Li²⁺ in a spherical cavity with a harmonic potential: local-energy bounds

In atomic units, H = −½∇² − 3/r + 0.005r² acts in the 3D continuum region r < 4, with ψ = 0 at r = 4. Bound E, the lowest level with ℓ = 2, from both sides. Levels are counted within that sector.

Bounds, including intermediate ones, are rounded outwards (lower ones down, upper ones up). Gaps and shortfalls come from the printed numbers.

The term 0.005r² is at least 0. Removing the wall at r = 4 lowers every level, to the Coulomb level n = 2 + 1 = 3, so E ≥ −3²/(2·3²) = −0.5000. A share 0.69 of the kinetic energy holds −3/r above its level n = 3, −0.5/0.69. The other 0.31 sees the empty cavity, whose lowest level exceeds 1.038, so E ≥ 0.31·1.038 − 0.5/0.69 ≥ −0.4029. The tangent 3/r ≤ (21/8)/r² + 6/7 turns the empty cavity's Bessel order 5/2 into 1. That function's first positive zero exceeds 3.831, so E ≥ 3.831²/32 − 6/7 ≥ −0.3986.

Put r = 4x and write the radial function as r² f(x). On 0 < x < 1,
  Hf = [−25x f″ − 150f′ − (600 − 64x³)f]/(800x).
The boundary condition is f(1) = 0. If f > 0 inside, E lies between the extremes of the local energy e = Hf/f (Barta). For e to stay finite, f needs f′(0) = −4f(0) (the cusp) and f″(1) = −6f′(1).

For f = a₀ + a₁x + a₂x² + a₃x³ that means 4a₀ + a₁ = 0, a₀ + a₁ + a₂ + a₃ = 0 and 3a₁ + 7a₂ + 12a₃ = 0, so f = 5 − 20x + 24x² − 9x³ = (1 − x)(5 − 15x + 9x²). It has a zero between 0 and 1/2, since f(1/2) = −1/8, and gives no bound.

Degree 6 allows:
  f = (1 − x)(21 − 63x + 91x² − 78x³ + 38x⁴ − 8x⁵) = 21 − 84x + 154x² − 169x³ + 116x⁴ − 46x⁵ + 8x⁶,
  f′ = −84 + 308x − 507x² + 464x³ − 230x⁴ + 48x⁵,
  f″ = 308 − 1014x + 1392x² − 920x³ + 240x⁴,
  800x·Hf = −3500x + 9000x² − 1656x³ − 17476x⁴ + 24256x⁵ − 15616x⁶ + 7424x⁷ − 2944x⁸ + 512x⁹,
  e = (−875 + 1375x + 961x² − 3408x³ + 2656x⁴ − 1248x⁵ + 608x⁶ − 128x⁷)/(4200 − 12600x + 18200x² − 15600x³ + 7600x⁴ − 1600x⁵).
Expand both polynomials in x^j(1 − x)^(7 − j):
j | numerator | denominator | ratio
0 | −875 | 4200 | −0.208
1 | −4750 | 16800 | −0.283
2 | −9164 | 30800 | −0.298
3 | −8603 | 33400 | −0.258
4 | −4491 | 22200 | −0.202
5 | −1868 | 8800 | −0.212
6 | −622 | 2000 | −0.311
7 | −59 | 200 | −0.295
The denominators are positive, so f has no other zero and e is a weighted mean of the ratios. Rows 6 and 4 prove −0.311 ≤ E ≤ −0.202.

Degree 9 does better:
  f = (1 − x)(190 − 570x + 843x² − 826x³ + 610x⁴ − 357x⁵ + 160x⁶ − 48x⁷ + 7x⁸) = 190 − 760x + 1413x² − 1669x³ + 1436x⁴ − 967x⁵ + 517x⁶ − 208x⁷ + 55x⁸ − 7x⁹,
  f′ = −760 + 2826x − 5007x² + 5744x³ − 4835x⁴ + 3102x⁵ − 1456x⁶ + 440x⁷ − 63x⁸,
  f″ = 2826 − 10014x + 17232x² − 19340x³ + 15510x⁴ − 8736x⁵ + 3080x⁶ − 504x⁷,
  800x·Hf = −38550x + 153600x² − 278840x³ + 298510x⁴ − 182418x⁵ + 19784x⁶ + 73704x⁷ − 72838x⁸ + 37288x⁹ − 13312x¹⁰ + 3520x¹¹ − 448x¹²,
  e = (−19275 + 57525x − 81895x² + 67360x³ − 23849x⁴ − 13957x⁵ + 22895x⁶ − 13524x⁷ + 5120x⁸ − 1536x⁹ + 224x¹⁰)/(76000 − 228000x + 337200x² − 330400x³ + 244000x⁴ − 142800x⁵ + 64000x⁶ − 19200x⁷ + 2800x⁸).
Expand both polynomials in x^j(1 − x)^(10 − j):
j | numerator | denominator | ratio
0 | −19275 | 76000 | −0.25362
1 | −135225 | 532000 | −0.25418
2 | −431545 | 1705200 | −0.25308
3 | −829900 | 3279200 | −0.25308
4 | −1061039 | 4180800 | −0.25379
5 | −937761 | 3690000 | −0.25414
6 | −579275 | 2282000 | −0.25385
7 | −247914 | 976000 | −0.25401
8 | −70362 | 276400 | −0.25457
9 | −11832 | 46800 | −0.25282
10 | −912 | 3600 | −0.25333
Rows 8 and 9 prove −0.25457 ≤ E ≤ −0.25282. Subdivision sharpens that to −0.25396 ≤ E ≤ −0.25325, with e least near x = 0.72.

The next level in the sector is Δ ≈ 1.27 higher. Polynomials fitted to flatten e about a numerical solution's energy, checked exactly, give:
degree | lower | upper | gap/Δ | seconds
5 | −0.37 | −0.10 | 0.21 | 0.006
7 | −0.2568 | −0.2506 | 0.0049 | 0.01
9 | −0.253799 | −0.253708 | 7.2e-5 | 0.02
11 | −0.2537547 | −0.2537536 | 8.7e-7 | 0.02

At E ≈ −0.25375 the eigenfunction's series begins 1 − 4x + 7.44x² − 8.79x³ + 7.61x⁴ − 5.28x⁵, and f/190 begins 1 − 4x + 7.44x² − 8.78x³ + 7.56x⁴ − 5.09x⁵. The printed f of degree 9 has ⟨r⟩ ≈ 2.255, against 2.255 for the eigenfunction (both uncertified). Its bounds are 5.6e-4 Δ apart, while its mean energy is only 1.1e-8 Δ above E (from unrounded values). The comparison bounds fall short of the best upper bound by 0.19 Δ (free atom), 0.12 Δ (shared kinetic energy) and 0.11 Δ (inverse-square tangent).

The sector's lowest level of H + g/r is concave in g, with slope ⟨1/r⟩. Local-energy bounds put it above −0.20531 at g = 0.1, above −0.30261 at g = −0.1 and below −0.25375 at g = 0. The two chords give 0.4844 ≤ ⟨1/r⟩ ≤ 0.4886.